Density-matrix bounds for difluorovinylidene (C₂F₂) as the C1–C2 bond stretches, (8e, 7o)

The model geometry is planar C2v, with these bond lengths in Å: C1–F1, C1–F2 1.30; C1–C2 1.35. Angle: F1–C1–F2 114°. From there C1–C2 is set to r = 1.1, 1.35, 1.6, 2, 2.3, 2.7 and 3.4 Å, the pieces moving rigidly. At each point H is the Coulomb Hamiltonian of 8 electrons in the 7 natural orbitals of a ¹A₁ CASSCF/cc-pVDZ solution, with 11 inner orbitals (6 a₁, 1 a₂, 4 b₂) kept full. This finite model is defined by its integrals in double precision, and its lower bounds say nothing about the continuum.

Orbitals at 1.35 Å (C2v labels; main atomic weights):
1 (b₁): π(C–F); F 2p 91%
2 (a₁): σ(C1–C2); C1 2p 29%, C2 2p 24%, C2 2s 23%
3 (b₁): π(C1–C2); C2 2p 53%, C1 2p 43%
4 (a₁): on C2; C2 2s 59%, C2 2p 39%
5 (b₂): C2 2p
6 (b₁): π*(C1–C2); C1 2p 47%, C2 2p 46%
7 (a₁): σ*(C1–C2); C2 2p 34%, C1 2s 32%, C2 2s 16%

E(r) is H's lowest singlet eigenvalue, in millihartree (mEh) from −274.446 hartree. The correlation energy will mean its depth below the restricted Hartree–Fock solution of H that is reached from Φ, the closed-shell determinant of these orbitals with most weight in that state. How do the lower bounds hold up along this path, and do MP2 or coupled cluster fall below them?

Energy bounds are rounded outwards (lower ones down, upper ones up), and MP2, CCSD and CCSD(T) energies towards E. The bounds' gaps, and the percentages that follow, come from the printed numbers.

⟨H⟩ is linear in the one- and two-electron density matrices (the moments), so its minimum under conditions that every state obeys is a lower bound, here certified in interval arithmetic. The minimizing moments are called the optimum. With annihilators a, occupations n = a†a and their total N, ⟨B†B⟩ ≥ 0 for any linear combination B of monomials aa (D), a†a† (Q) or a†a (G). For aaa (T1) or a†aa (T2), the three-electron terms cancel in ⟨B†B + BB†⟩ ≥ 0. The moments are spin-invariant, and obey the sum rules ⟨X(N − 8)⟩ = ⟨XS_z⟩ = 0 for X = 1 or a†a.

Full CI gives the trial state Ψ (¹A₁), which is numerically exact, so the gaps below are the lower bounds' own slack.
r | natural occupations | weight of Φ | correlation energy | E ≤
1.1 Å | 2.00 1.99 1.96 1.91 0.08 0.04 0.01 | 0.94 | 65.9 | 33.758
1.35 Å | 2.00 1.98 1.93 1.92 0.07 0.07 0.02 | 0.92 | 86.7 | −86.498
1.6 Å | 2.00 1.97 1.92 1.87 0.13 0.07 0.04 | 0.88 | 111 | −56.439
2 Å | 2.00 1.95 1.87 1.74 0.26 0.12 0.06 | 0.80 | 129 | 29.221
2.3 Å | 2.00 1.95 1.77 1.62 0.38 0.23 0.05 | 0.71 | 107 | 75.600
2.7 Å | 2.00 1.95 1.55 1.42 0.57 0.46 0.05 | 0.54 | 77.7 | 109.485
3.4 Å | 2.00 1.95 1.19 1.06 0.93 0.82 0.05 | 0.27 | 70.7 | 125.261

Lower bounds, with each gap as a share of the correlation energy:
r | DQ | DQG | DQG+T1 | DQG+T1+T2
1.1 Å | −87.8 (184%) | 27.46 (9.6%) | 32.277 (2.2%) | 33.692 (0.10%)
1.35 Å | −268.0 (209%) | −94.42 (9.1%) | −88.55 (2.4%) | −86.675 (0.20%)
1.6 Å | −329 (246%) | −66.71 (9.3%) | −59.77 (3.0%) | −56.916 (0.43%)
2 Å | −497 (408%) | 14.08 (12%) | 23.28 (4.6%) | 28.031 (0.92%)
2.3 Å | −637 (666%) | 57.87 (17%) | 69.58 (5.6%) | 74.104 (1.4%)
2.7 Å | −789 (1156%) | 93.65 (20%) | 104.02 (7.0%) | 108.547 (1.2%)
3.4 Å | −976 (1558%) | 117.95 (10%) | 121.65 (5.1%) | 125.148 (0.16%)
mean seconds | 0.04 | 0.07 | 0.1 | 0.7

Next is the DQG optimum, uncertified. An eigenvalue is the least value of a condition's mean square over B with coefficients of norm 1 (– if above −10⁻⁵). At 2.7 Å and 3.4 Å another singlet is so close that the optimum may resemble a mixture of states.
r | DQG gap | largest difference from Ψ's occupations | T1 eigenvalue | T2 eigenvalue | gap closed by T1
1.1 Å | 6.298 | 0.0092 | −0.0074 | −0.0099 | 76%
1.35 Å | 7.922 | 0.015 | −0.011 | −0.014 | 74%
1.6 Å | 10.271 | 0.018 | −0.013 | −0.019 | 68%
2 Å | 15.141 | 0.035 | −0.024 | −0.030 | 61%
2.3 Å | 17.73 | 0.059 | −0.045 | −0.054 | 66%
2.7 Å | 15.835 | 0.080 | −0.074 | −0.095 | 65%
3.4 Å | 7.311 | 0.092 | −0.073 | −0.12 | 51%

At 1.35 Å, Ψ has the leading weights |2222000⟩ 0.918, |2220200⟩ 0.035, |2202020⟩ 0.028 (digits are occupations of that point's natural orbitals, in order). The DQG optimum violates T1, for example on orbitals 3 [π(C1–C2)], 4 [on C2] and 6 [π*(C1–C2)]. Take B₁ = a₆↑a₄↓a₄↑ and B₂ = a₆↑a₃↓a₃↑ (braces are anticommutators).
rounded mean of | Ψ | DQG
{B₁†, B₁} = n₄↑n₄↓n₆↑ + (1−n₄↑)(1−n₄↓)(1−n₆↑) = 1 − n₄↑ − n₄↓ − n₆↑ + n₄↑n₄↓ + n₄↑n₆↑ + n₄↓n₆↑ | 0.068 | 0.063
{B₂†, B₂} = n₃↑n₃↓n₆↑ + (1−n₃↑)(1−n₃↓)(1−n₆↑) | 0.002 | −0.001
{B₁†, B₂} = [n₆↑ + (1−n₆↑)]a†₄↑a†₄↓a₃↓a₃↑ = a†₄↑a†₄↓a₃↓a₃↑ | 0.008 | 0.020
The last column's −0.001 for B₂ is already impossible, and the cross term makes it worse. For B = B₁ − 2B₂, ⟨B†B + BB†⟩ = 0.063 − 4×0.001 − 4×0.020 = −0.021, against 0.044 in Ψ. Alone, this 2×2 block gives E ≥ −94.07, closing 4.4% of the gap.

That optimum also violates T2, for example on orbitals 4 [on C2], 5 [C2 2p] and 6 [π*(C1–C2)]. Take B₁ = a†₅↓a₆↑a₄↑ and B₂ = a†₆↓a₅↑a₄↑.
rounded mean of | Ψ | DQG
{B₁†, B₁} = n₄↑(1−n₅↓)n₆↑ + (1−n₄↑)n₅↓(1−n₆↑) = n₅↓ − n₄↑n₅↓ + n₄↑n₆↑ − n₅↓n₆↑ | 0.068 | 0.062
{B₂†, B₂} = n₄↑n₅↑(1−n₆↓) + (1−n₄↑)(1−n₅↑)n₆↓ | 0.003 | −0.001
{B₁†, B₂} = −[n₄↑ + (1−n₄↑)]a†₆↑a†₆↓a₅↓a₅↑ = −a†₆↑a†₆↓a₅↓a₅↑ | −0.008 | −0.020
The last column's −0.001 for B₂ is already impossible, and the cross term makes it worse. For B = B₁ + 2B₂, ⟨B†B + BB†⟩ = 0.062 − 4×0.001 − 4×0.020 = −0.022, against 0.048 in Ψ. Alone, this 2×2 block gives E ≥ −94.16, closing 3.3% of the gap.

At 2.3 Å, where the DQG gap is largest in mEh, Ψ has the leading weights |2222000⟩ 0.709, |2220200⟩ 0.099, |2211110⟩ 0.087. The DQG optimum violates T1, for example on orbitals 3 [σ(C1–C2)], 4 [π(C1–C2)] and 5 [π*(C1–C2)]. Take B₁ = a₅↑a₄↑a₃↓ and B₂ = a₅↓a₄↑a₃↑.
rounded mean of | Ψ | DQG
{B₁†, B₁} = n₃↓n₄↑n₅↑ + (1−n₃↓)(1−n₄↑)(1−n₅↑) = 1 − n₃↓ − n₄↑ − n₅↑ + n₃↓n₄↑ + n₃↓n₅↑ + n₄↑n₅↑ | 0.035 | 0.020
{B₂†, B₂} = n₃↑n₄↑n₅↓ + (1−n₃↑)(1−n₄↑)(1−n₅↓) | 0.007 | −0.003
{B₁†, B₂} = [n₄↑ + (1−n₄↑)]a†₃↓a†₅↑a₅↓a₃↑ = a†₃↓a†₅↑a₅↓a₃↑ | 0.008 | 0.025
The last column's −0.003 for B₂ is already impossible, and the cross term makes it worse. For B = B₁ − B₂, ⟨B†B + BB†⟩ = 0.020 − 0.003 − 2×0.025 = −0.033, against 0.026 in Ψ. Alone, this 2×2 block gives E ≥ 58.23, closing 2.0% of the gap.

That optimum also violates T2, for example on orbitals 4 [π(C1–C2)], 5 [π*(C1–C2)] and 7 [C2 2p]. Take B₁ = a†₇↓a₇↑a₄↑ and B₂ = a†₇↓a₇↑a₅↑.
rounded mean of | Ψ | DQG
{B₁†, B₁} = n₄↑n₇↑(1−n₇↓) + (1−n₄↑)(1−n₇↑)n₇↓ = n₇↓ + n₄↑n₇↑ − n₄↑n₇↓ − n₇↑n₇↓ | 0.000 | 0.001
{B₂†, B₂} = n₅↑n₇↑(1−n₇↓) + (1−n₅↑)(1−n₇↑)n₇↓ | 0.000 | −0.005
{B₁†, B₂} = [n₇↑(1−n₇↓) − (1−n₇↑)n₇↓]a†₄↑a₅↑ = (n₇↑ − n₇↓)a†₄↑a₅↑ | 0.000 | −0.017
The last column's −0.005 for B₂ is already impossible, and the cross term makes it worse. For B = B₁ + B₂, ⟨B†B + BB†⟩ = 0.001 − 0.005 − 2×0.017 = −0.038, against 0.000 in Ψ. Alone, this 2×2 block gives E ≥ 58.09, closing 1.2% of the gap.

At 3.4 Å, Ψ has the leading weights |2222000⟩ 0.270, |2211110⟩ 0.232, |2220200⟩ 0.187. The DQG optimum violates T1, for example on orbitals 3 [σ(C1–C2)], 4 [π(C1–C2)], 5 [π*(C1–C2)] and 6 [σ*(C1–C2)]. Take B₁ = a₆↓a₆↑a₃↑ and B₂ = a₅↓a₄↑a₃↑.
rounded mean of | Ψ | DQG
{B₁†, B₁} = n₃↑n₆↑n₆↓ + (1−n₃↑)(1−n₆↑)(1−n₆↓) = 1 − n₃↑ − n₆↑ − n₆↓ + n₃↑n₆↑ + n₃↑n₆↓ + n₆↑n₆↓ | 0.003 | 0.013
{B₂†, B₂} = n₃↑n₄↑n₅↓ + (1−n₃↑)(1−n₄↑)(1−n₅↓) | 0.032 | 0.007
{B₁†, B₂} = [n₃↑ + (1−n₃↑)]a†₆↑a†₆↓a₅↓a₄↑ = a†₆↑a†₆↓a₅↓a₄↑ | 0.004 | −0.050
In the last column the cross term's size exceeds the Cauchy–Schwarz limit √(0.013×0.007) = 0.010. For B = B₁ + B₂, ⟨B†B + BB†⟩ = 0.013 + 0.007 − 2×0.050 = −0.080, against 0.043 in Ψ. Alone, this 2×2 block, the better of two tried, gives E ≥ 118.06, closing 1.5% of the gap.

MP2, CCSD (iterated from the CISD amplitudes) and CCSD(T) are floating-point values for the same H, on the restricted Hartree–Fock solution that Φ relaxes to. A value below a lower bound is marked with the first rung that shows it. Unmarked values lie above E.
r | HOMO–LUMO gap (hartree) | MP2 | CCSD | CCSD(T)
1.1 Å | 0.63 | 56.6 | 34.00 | 33.894
1.35 Å | 0.57 | −59.2 | −85.99 | −86.18
1.6 Å | 0.52 | −24.3 | −54.86 | −55.58
2 Å | 0.41 | 96.5 | 38.8 | 30.46
2.3 Å | 0.40 | 148.9 | 86.3 | 80.6
2.7 Å | 0.43 | 160.0 | 111.9 | 111.03
3.4 Å | 0.44 | 169.6 | 124.34 < DQG+T1+T2 | 123.96 < DQG+T1+T2
CCSD is below this H's exact energy at 3.4 Å, by at least 125.148 − 124.34 = 0.808 mEh (1.1% of the correlation energy). CCSD(T) is below this H's exact energy at 3.4 Å, by at least 125.148 − 123.96 = 1.188 mEh (1.7% of the correlation energy).

One point's lower bound and another's upper bound enclose E(3.4 Å) − E(1.35 Å), which the trial energies put at 211.759.
conditions | at least | at most | width over that
DQG | 117.95 − (−86.498) = 204.448 | 125.261 − (−94.42) = 219.681 | 7.2%
DQG+T1 | 121.65 − (−86.498) = 208.148 | 125.261 − (−88.55) = 213.811 | 2.7%
DQG+T1+T2 | 125.148 − (−86.498) = 211.646 | 125.261 − (−86.675) = 211.936 | 0.14%
DQG proves that 1.35 Å is the lowest of these points in this orbital space, whereas DQ cannot rule out 1.1 Å, 1.6 Å, 2 Å, 2.3 Å, 2.7 Å or 3.4 Å.